Certified correlations of a spin-½ Heisenberg strip with two sites, one triangle and one square per cell

Each cell n ∈ ℤ has spins aₙ and bₙ of length ½ (ħ = 1), and

H = Σₙ [aₙ·bₙ + aₙ·aₙ₊₁ + aₙ·aₙ₊₂ + bₙ·bₙ₊₂].

Bound the mean of O = aₙ·aₙ₊₁, averaged over n, in every ground state, and then other correlations.

Bounds, including those on probabilities, are rounded outwards (lower ones down, upper ones up). Widths and probabilities come from the printed bounds.

The spectrum of O runs from −0.75 to 0.25. A matrix-product state of bond dimension χ = 48 has energy at most U = −1.1799 per cell. A ground state of H is a trial state for H + tΣₙO, so if that operator's energy is at least L(t), then t⟨O⟩ ≥ L(t) − U.

For t = 2, that operator is the sum of the translates of

K = 0.5 a₁·b₁ + 0.5 a₃·b₃ + 1.5 a₁·a₂ + 1.5 a₂·a₃ + a₁·a₃ + b₁·b₃.

The cluster also holds b₂, which this operator leaves free but the sectors count. The sectors of K begin at −(5 + √10)/4 ≈ −2.041 for total spin 0, −(5 + √10)/4 ≈ −2.041 for 1, −0.851 for 2 and 1.5 for 3. So ⟨O⟩ ≥ (−2.041 + 1.1799)/2 ≥ −0.431.

For t = −2, take

K = 0.4 a₁·b₁ + 0.05 a₂·b₂ + 0.55 a₃·b₃ − 0.3 a₁·a₂ − 0.5 a₂·a₃ − 0.2 a₃·a₄ + 0.9 a₁·a₃ + 0.1 a₂·a₄ + b₁·b₃.

The sectors of K begin at −1.619 for total spin ½, −1.518 for 3/2, −0.861 for 5/2 and 0.5 for 7/2. So ⟨O⟩ ≤ (−1.619 + 1.1799)/(−2) ≤ 0.220.

Averaged over translations, any state's density matrix on the consecutive sites b₁, a₂, b₂, a₃, b₃, a₄, b₄, a₅, b₅, a₆ (written b₁…a₆) has equal marginals on its first and last eight spins. Minimizing the energy over all such matrices, at round values of t picked with hindsight from the optimization below, gives:

t | L(t) | ⟨O⟩
−5 | −1.430 | ≤ 0.051
−2 | −1.257 | ≤ 0.039
−1 | −1.251 | ≤ 0.072
0.5 | −1.281 | ≥ −0.203
1 | −1.352 | ≥ −0.173
2 | −1.739 | ≥ −0.280

With t optimized for each side, and shown rounded, the interval closes as follows. Each row rests on separate certificates, which are not printed. Widths are fractions of the operator's spectral range.

best cluster tried of each length, by L(0) | L(0) | best t (lower, upper) | ⟨O⟩ | width | time
a₁…b₃ | −1.620 | 1.26, −5.7 | −0.396 to 0.096 | 49% | 0.08 s
a₁…a₄ | −1.617 | 1.177, −5.306 | −0.372 to 0.085 | 46% | 0.1 s
a₁…b₄ | −1.617 | 1.177, −5.36 | −0.372 to 0.083 | 46% | 0.2 s
b₁…b₅ | −1.365 | 1.19, −4.5 | −0.195 to 0.050 | 25% | 0.3 s
b₁…a₆ | −1.259 | 0.83, −2.87 | −0.167 to 0.034 | 20% | 1 s

Without any U, b₁…a₆ allows −0.468 to 0.25; with U = −0.74999 (χ = 1), −0.468 to 0.131; with U = −0.934 (χ = 2), −0.389 to 0.098; with U = −1.03 (χ = 4), −0.313 to 0.080; with U = −1.105 (χ = 8), −0.247 to 0.058.

The same method bounds other means. The last two columns, from the density matrix that gives L(0) and from the trial state, are uncertified.

operator | spectral range | proved on b₁…a₆ | width | at L(0) | trial state
aₙ·bₙ | 1 | −0.601 to −0.192 | 41% | −0.417 | −0.456
aₙ·aₙ₊₁ | 1 | −0.167 to 0.034 | 20% | −0.021 | −0.056
aₙ·aₙ₊₂ | 1 | −0.477 to −0.237 | 24% | −0.410 | −0.326
bₙ·bₙ₊₂ | 1 | −0.480 to −0.263 | 22% | −0.410 | −0.342
bₙ·aₙ₊₁ | 1 | −0.148 to 0.144 | 29% | 0.0004 | 0.029
bₙ·bₙ₊₁ | 1 | −0.115 to 0.043 | 16% | −0.019 | −0.021
bₙ·aₙ₊₂ | 1 | 0.089 to 0.25 | 16% | 0.245 | 0.204
bₙ·aₙ₊₃ | 1 | −0.239 to 0.129 | 37% | 0.0004 | −0.043
aₙ·aₙ₊₃ | 1 | −0.147 to 0.205 | 35% | 0.026 | 0.062

These averages over n have consequences. The spins bₙ and bₙ₊₂ are entangled for at least some n, as −0.263 < −0.25, the limit for separable states, and form a singlet with mean probability 51.3 to 73.0%. The signs of ⟨aₙ·aₙ₊₁⟩, ⟨bₙ·aₙ₊₁⟩, ⟨bₙ·bₙ₊₁⟩, ⟨bₙ·aₙ₊₃⟩ and ⟨aₙ·aₙ₊₃⟩ stay open.